The order of the levels of a power plus a logarithm

In the continuum in three dimensions, H = −∇² + V(r) (ħ = 1, mass ½), with V(r) = r² + 15 ln r. A level's label starts with its number of radial nodes plus one. In what order do the lowest levels come, and how short a proof does each step have?

Bounds are rounded outwards (lower ones down, upper ones up), and each staircase's heights away from the curve that it bounds, sometimes with an extra margin. Gaps between levels come from the printed numbers.

At a fixed energy ε, w = √r times the radial function obeys w″ = Qw in the variable ln r, with Q = (ℓ + ½)² + r²(V − ε). By Sturm's theorem its zeros count the sector's levels below ε, and raising Q can only remove zeros. So a staircase above Q can prove that one level is below ε, and a staircase below Q that the next is above. The table lists consecutive levels from a validated integration, with the running number of states, not counting spin. It then gives the uncertified kinetic energy, the gap to the next level, between the middles of their intervals and relative to the lower one's kinetic energy, a separating ε, and the fewest steps found for the two staircases, with at most 60 each and round radii.

level | E between | states | ⟨T⟩ | gap | ε | steps
1s | −4.334 and −4.333 | 1 | 7.81 | 121% | 2 | 5 + 3
1p | 5.127 and 5.128 | 4 | 8.28 | 45% | 7 | 10 + 14
2s | 8.834 and 8.835 | 5 | 8.83 | 29% | 10.6 | 18 + 10
1d | 11.416 and 11.417 | 10 | 8.90 | 32% | 12.3 | 14 + 9
2p | 14.291 and 14.292 | 13 | 9.60 | 21% | 15.7 | 18 + 11
1f | 16.346 and 16.347 | 20 | 9.63 | 9.2% | – | none found
3s | 17.233 and 17.234 | 21 | 10.3 | 16% | 18.1 | 49 + 23
2d | 18.86 and 18.87 | 26 | 10.4 | 16% | 20 | 19 + 12
1g | 20.54 and 20.55 | 35 | 10.4 | – | – | –

Two of these pairs of staircases are written out below. On a step of height ±k², let a be k times its length in ln r. Then y = w′/w becomes k(y + k tanh a)/(k + y tanh a) for +k², and k(y − k tan a)/(k + y tan a) for −k². A finite first step starts w at y = k, and the last step adds a zero if it's entered with y < −k. A wall is an infinitely high step, which starts w at zero or ends the count. Each row gives the radius where a step ends, its height (proved in interval arithmetic), a, the new y and the zeros so far. The proof itself uses unrounded a and y.

For 1p < 7, Q = 2.25 − 7r² + r⁴ + 15r² ln r, and a staircase above Q must give at least one zero:
r | height | a | y | zeros
0.245 | 2.26 | – | 1.503 | 0
0.36 | 0.57 | 0.2906 | 1.098 | 0
0.46 | −0.62 | 0.1930 | 0.7422 | 0
0.56 | −1.65 | 0.2527 | 0.3573 | 0
0.68 | −2.57 | 0.3113 | −0.1479 | 0
1.05 | −3.44 | 0.8058 | −2.268 | 0
1.25 | −1.01 | 0.1752 | −4.074 | 0
1.5 | 5.25 | 0.4178 | −10.65 | 0
2.1 | 39.91 | 2.126 | 7.064 | 1
∞ | wall | – | – | 1

For 2s > 7, Q = 0.25 − 7r² + r⁴ + 15r² ln r, and a staircase below Q must give at most one zero:
r | height | a | y | zeros
0.037 | 0.17 | – | 0.4123 | 0
0.071 | 0.01 | 0.06518 | 0.3302 | 0
0.105 | −0.2 | 0.1750 | 0.2221 | 0
0.14 | −0.47 | 0.1972 | 0.07998 | 0
0.18 | −0.81 | 0.2262 | −0.1246 | 0
0.225 | −1.24 | 0.2485 | −0.4190 | 0
0.28 | −1.79 | 0.2926 | −0.9077 | 0
0.34 | −2.42 | 0.3020 | −1.702 | 0
0.44 | −3.46 | 0.4796 | −5.092 | 0
1.2 | −6.06 | 2.470 | −1.185 | 1
1.4 | −3.82 | 0.3013 | −2.209 | 1
1.6 | 0.26 | 0.06809 | −3.082 | 1
1.9 | 6.93 | 0.4524 | −3.902 | 1
∞ | 22.76 | – | k ≈ 4.771 | 1

For 1d < 12.3, Q = 6.25 − 12.3r² + r⁴ + 15r² ln r, and a staircase above Q must give at least one zero:
r | height | a | y | zeros
0.36 | 6.26 | – | 2.502 | 0
0.5 | 2.69 | 0.5388 | 1.890 | 0
0.6 | 0.64 | 0.1459 | 1.495 | 0
0.69 | −0.8 | 0.1250 | 1.142 | 0
0.78 | −2.02 | 0.1743 | 0.7816 | 0
0.88 | −3.13 | 0.2134 | 0.3634 | 0
1 | −4.16 | 0.2607 | −0.1726 | 0
1.3 | −5.02 | 0.5878 | −1.756 | 0
1.45 | −3.47 | 0.2034 | −2.657 | 0
1.6 | −0.63 | 0.07813 | −3.684 | 0
1.8 | 5.47 | 0.2755 | −5.299 | 0
2.05 | 17.48 | 0.5437 | −8.681 | 0
2.55 | 59.86 | 1.689 | 30.35 | 1
∞ | wall | – | – | 1

For 2p > 12.3, Q = 2.25 − 12.3r² + r⁴ + 15r² ln r, and a staircase below Q must give at most one zero:
r | height | a | y | zeros
0.195 | 0.85 | – | 0.9220 | 0
0.3 | −0.48 | 0.2985 | 0.5029 | 0
0.4 | −1.9 | 0.3965 | −0.06441 | 0
0.51 | −3.51 | 0.4552 | −0.9982 | 0
0.65 | −5.5 | 0.5689 | −3.431 | 0
1.55 | −9.5 | 2.679 | −1.216 | 1
1.8 | −5.74 | 0.3583 | −2.610 | 1
2.1 | 1.46 | 0.1863 | −3.963 | 1
∞ | 16.53 | – | k ≈ 4.066 | 1